Rotational levels of ²⁰⁵Tl¹²C up to J = 80

For the ⁴Σ⁻ state of ²⁰⁵Tl¹²C, with electron spin ignored, let ρ = r/(2.282 Å) > 0 be the scaled bond length and z = 1 − 1/ρ. At rotational quantum number J, in cm⁻¹,

H_J = 0.2856(−d²/dρ² + J(J + 1)/ρ²) + V, V = 167900z² − 144000z³ − 145000z⁴ − 300000z⁵ + 3100000z⁶.

The constant B = 0.2856 belongs to the reduced mass 11.336 u. V was fitted to CCSD(T)/def2-TZVPP energies from 2.00 to 2.79 Å (rms error 2 cm⁻¹ about its unrounded minimum) and made to keep a single well outside that range; the rounded numbers define H_J.

Bound the lowest eigenvalue E(J) for J ≤ 80, and the rotational constant B₀ = 0.2856⟨1/ρ²⟩ of the J = 0 state. All claims are about this model, not about experiment.

Bounds, including the coefficients of linear ones, the range of B₀'s percentage change and any figure marked "at least", are rounded outwards (lower ones down, upper ones up). Gaps and percentages come from the printed numbers.

By Sturm's theorem V ≥ 128550z² for all z < 1. The right side is Kratzer's potential, 128550/ρ² − 257100/ρ + 128550. Its 1/ρ² term joins the centrifugal one, leaving a Coulomb problem at any J. With g = 128550/0.2856 = 450105.042 and n = ½ + √(g + (J + ½)²),

E(J) ≥ 128550·(1 − g/n²).

At J = 0, n = 671.398869 and E ≥ 191.4; at J = 80, n = 676.210953 and E ≥ 2011.8. The curve 128000z², also under V and with its own g = 448179.272, gives a lower bound β on the next level when n is raised by 1.

Trial functions ρ^p exp(−bρ) have rational moments. For J = 0 take p = 765.65 and b = 764, so that (1531.3 − k)⟨zᵏ⁺¹⟩ = (3.3 − 2k)⟨zᵏ⟩ + k⟨zᵏ⁻¹⟩ and ⟨z⟩ = 0.00216, ⟨z²⟩ = 0.000655297, ⟨z³⟩ = 2.52×10⁻⁶, ⟨z⁴⟩ = 1.28×10⁻⁶, ⟨z⁵⟩ = 2.65×10⁻⁹ and ⟨z⁶⟩ = 4.19×10⁻⁹. The kinetic energy is 0.2856·764²/1530.3 = 108.935 and ⟨V⟩ = 110.024 − 0.363 − 0.186 − 0.001 + 0.013. The sum ε, rounded up below, is an upper bound, and with the variance σ² Temple's lower bound is ε − σ²/(β − ε).

J | Kratzer's bound | p | b | ε | σ² | β | Temple's bound
0 | 191.4 | 765.65 | 764 | 218.43 | 35.6 | 571.7 | 218.32
20 | 311.0 | 765.2 | 763 | 337.86 | 35.6 | 690.7 | 337.75
40 | 657.1 | 763.8 | 760 | 683.80 | 35.9 | 1035.2 | 683.68
60 | 1226.0 | 761.4 | 755 | 1253.40 | 36.3 | 1601.6 | 1253.28
80 | 2011.8 | 758.04 | 748 | 2041.96 | 37.0 | 2383.8 | 2041.85

At J = 80 the gap between the bounds, relative to the rotational energy 1824, is 1.7% with Kratzer's curve (200 ms) and 0.0060% with Temple's (70 ms, given β). Mixing in the powers ρ^(p−2) to ρ^(p+2) gives [2041.929775, 2041.929809], or 1.9×10⁻⁶% (3 ms, given β, p and b), and with ρ^(p−4) to ρ^(p+4) the gap is 5.5×10⁻⁸% (6 ms). Those nine functions give 218.396199 ≤ E(0) ≤ 218.396200, 337.824666 ≤ E(20) ≤ 337.824667, 683.763023 ≤ E(40) ≤ 683.763024, 1253.366060 ≤ E(60) ≤ 1253.366061 and 2041.929803 ≤ E(80) ≤ 2041.929804.

H_J is linear in λ = J(J + 1), so E is a minimum of linear functions and concave in λ. It lies above the chord from λ = 0 to 6480, and below the line given by the J = 0 trial function, whose ⟨1/ρ²⟩ is 1528²/(1531.3·1530.3). For all 81 values of J at once,

218.396 + 0.281409λ ≤ E(J) ≤ 218.43 + 0.284557λ.

At J = 40 (λ = 1640) this reads 679.90676 ≤ E ≤ 685.10348. The chord loses 3.9 there, against 27 for Kratzer's curve.

B₀ is the slope at λ = 0, so it lies between the slopes of the chords on either side. The operator is just as well defined for the unphysical λ = ±¼. Thirteen functions give E ≥ 218.325059880 at λ = −¼, E ≤ 218.396199360 at 0 and E ≥ 218.467338776 at ¼, so 0.28455766 ≤ B₀ ≤ 0.28455792. Zero-point motion thus changes the rotational constant of ²⁰⁵Tl¹²C by −0.3650% to −0.3648%. Dunham's first-order estimate, with ω = 2√(0.2856·167900) and a₁ = −144000/167900 − 2, is B + 3B²(1 + a₁)/ω = 0.28456207, too high by at least 4.1×10⁻⁶.

Concavity also makes the rigid rotor E(0) + B₀λ an upper bound. Its certified excess, beside the usual centrifugal estimate (0.2856²/167900)λ², is:

J | excess | estimate
20 | [0.08574, 0.08587] | 0.0856967
40 | [1.30773, 1.30817] | 1.30663
60 | [6.51117, 6.51213] | 6.50771
80 | [20.4000, 20.4018] | 20.399321

At J = 80 the estimate is too low by at least 0.00067.

Gaps and ratios use the printed bounds unless stated. Intermediate decimals and uncertified values are each rounded from full precision.